Error bounds on the Se1–C2 π bond order in selenophene

Selenophene, C₄H₄Se, is the planar ring Se–CH–CH–CH–CH, numbered 1 to 5 in that order. The ring atoms lie on a circle in the yz plane, with z pointing from its centre to Se1 and numbers increasing from +z towards +y, and outside bonds are radial. Its bonds, and their symmetric copies, are Se1–C2 = 1.86, C2–C3 = 1.38, C3–C4 = 1.43 and C–H = 1.09 Å. Ĥ is the Coulomb Hamiltonian of 6 π electrons (56 more are frozen) in 5 orbitals: π₁² π₂² π₃² of Hartree–Fock (RHF) in cc-pVDZ, and the 2 virtual π combinations closest to the STO-3G space. Its rounded integrals define a finite-basis problem, not the continuum one. Energies are in mEh, with totals counted from E(RHF) = −2553.578 Eh. The Fock levels are π₁ −499 (24% on Se1), π₂ −327 (36% each on C2 and C5), π₃ −324 (64% on Se1), π₄ 205 (32% each on C2 and C5) and π₅ 359 (36% each on C3 and C4). Percentages are uncertified weights of orbitals on atoms and, below, of vectors in excitations i → a of the RHF determinant (only the largest are listed).

ψ is the lowest of 28 ¹A₁ states (in C₂v), and A is the Se1–C2 π bond order, ½(u†v + v†u) summed over spin, for their atomic p_x orbitals u and v, averaged over its C₂v images. Operators are projected on these states. Atomic orbitals are the valence STO-3G functions, projected on the active orbitals and Löwdin-orthogonalized. Enclose ⟨A⟩ in ψ from the means E, a and standard deviations σ, Δ of Ĥ, A in trial states φ: the normalized Møller–Plesset wavefunctions through a given order. A sharp floor under the second level may be used. Bounds are rounded outwards. Widths are taken from the printed bounds; other table entries, intermediate steps and diagnostics use unrounded values.

As an exception, ratios quoted in the text come from the printed numbers. Bounds on sin θ are rounded up, and the worst-case cos θ down.

The one-electron matrix of A has the rounded eigenvalues −0.354, 0 (×3), 0.354. Filling the unrounded ones from either end with 3 pairs gives A₋ = −0.71 ≤ A ≤ A₊ = 0.71. Shell by shell, RHF gives 2×0.2081 (π₁) − 2×0.0148 (π₃) ≈ 0.387. The determinant's Δ² = 2×0.230² (π₃ → π₄) + 2×0.0664² (π₁ → π₄) ≈ 0.34², and its σ² = 188² is 24% π₁ π₂ → π₄ π₅, 20% π₂² → π₄² and 13% π₂ π₃ → π₄ π₅. The second ¹A₁ level (61% π₃ → π₄), rounded down, is β = 239. A verified Cholesky factorization of Ĥ − β plus a rank-one term proves that only ψ lies below it (this step needs the whole matrix, and is not timed below).

Write ψ = φ cos θ + χ sin θ, with χ ⊥ φ. Any admixture of levels above β adds to the spread of φ's energy, so (Temple, Eckart) tan θ ≤ σ/(β − E), which for order 1 is 81.41/(239 + 37.7): at worst, sin θ = 0.2823 and cos θ = 0.9593. If B ⪰ 0 has mean b in φ, Cauchy–Schwarz gives ⟨B⟩ ≥ ⟨ψ|B|φ⟩²/b ≥ (b cos θ − Δ sin θ)²/b for a positive bracket (Weinhold). Here a = 0.382 and Δ = 0.3279. For B = A + 0.71 the bracket is 1.092×0.9593 − 0.3279×0.2823 = 0.955, so ⟨A⟩ ≥ −0.71 + 0.955²/1.092 ≈ 0.12. For B = 0.71 − A the bracket is 0.328×0.9593 − 0.3279×0.2823 = 0.222, so ⟨A⟩ ≤ 0.71 − 0.222²/0.328 ≈ 0.56.

The same steps for each trial state, with the milliseconds taken to find it, give:
φ | dimension | ms | E | σ | a | Δ | sin θ ≤ | lower | upper
RHF | 1 | <0.1 | 0.0 | 188 | 0.387 | 0.338 | 0.618 | −0.33 | A₊
order 1 | 16 | 0.1 | −37.7 | 81.4 | 0.382 | 0.328 | 0.283 | 0.12 | 0.56
order 2 | 28 | 0.2 | −45.0 | 40.7 | 0.376 | 0.328 | 0.142 | 0.26 | 0.47
order 3 | 28 | 0.2 | −46.8 | 21.2 | 0.370 | 0.329 | 0.0740 | 0.31 | 0.42
order 4 | 28 | 0.2 | −47.3 | 11.0 | 0.365 | 0.331 | 0.0384 | 0.338 | 0.391
order 6 | 28 | 0.3 | −47.5 | 2.79 | 0.361 | 0.333 | 0.00974 | 0.354 | 0.368
order 8 | 28 | 0.3 | −47.5 | 0.637 | 0.3600 | 0.333 | 0.00223 | 0.3585 | 0.3615

The RHF value, 0.386602, is first excluded by order 6, and order 8 proves that correlation in this space lowers ⟨A⟩ by 0.0251 to 0.0282. The width at order 8 is 11% of 0.0267, the distance from RHF's 0.3866 to the uncertified true 0.3599.

Diagonalization (uncertified) gives E₀ = −47.48 and ⟨A⟩ = 0.35987, and locates the slack. For some of the trial states, the table compares the bound on sin θ that an exact E₀ would allow with the true value, and then shows what the error χ is made of and how much it changes ⟨A⟩:
φ | E − E₀ | Eckart's √((E − E₀)/(β − E₀)) | true sin θ | χ | unsigned cosine of χ and (A − a)φ | linear term, sin 2θ ⟨χ, Aφ⟩ | ⟨A⟩ − a
order 1 | 9.8 | 0.19 | 0.12 | 89% doubles | 0.23 | −0.018 | −0.022
order 2 | 2.4 | 0.093 | 0.063 | 79% doubles | 0.37 | −0.015 | −0.016
order 3 | 0.63 | 0.047 | 0.033 | 70% doubles | 0.45 | −0.0098 | −0.010
order 4 | 0.16 | 0.024 | 0.017 | 64% doubles | 0.50 | −0.0055 | −0.0056
order 6 | 0.0098 | 0.0059 | 0.0041 | 57% doubles | 0.45 | −0.0012 | −0.0013

At order 2, the bound on sin θ is 2.3 times the truth: it allows for an error only 286 above E₀, while the root-mean-square excitation is 644.

With order 8's sin θ ≤ 0.00223, the same quantity at some other places (* averaged over equivalent places) is bounded too:
place | range | RHF | a | Δ | lower | upper
C2–C3* | [−1, 1] | 0.8411 | 0.7937 | 0.325 | 0.7922 | 0.7952
C3–C4 | [−1, 1] | 0.4817 | 0.4555 | 0.490 | 0.4533 | 0.4577

This proves the order Se1–C2 < C3–C4 < C2–C3.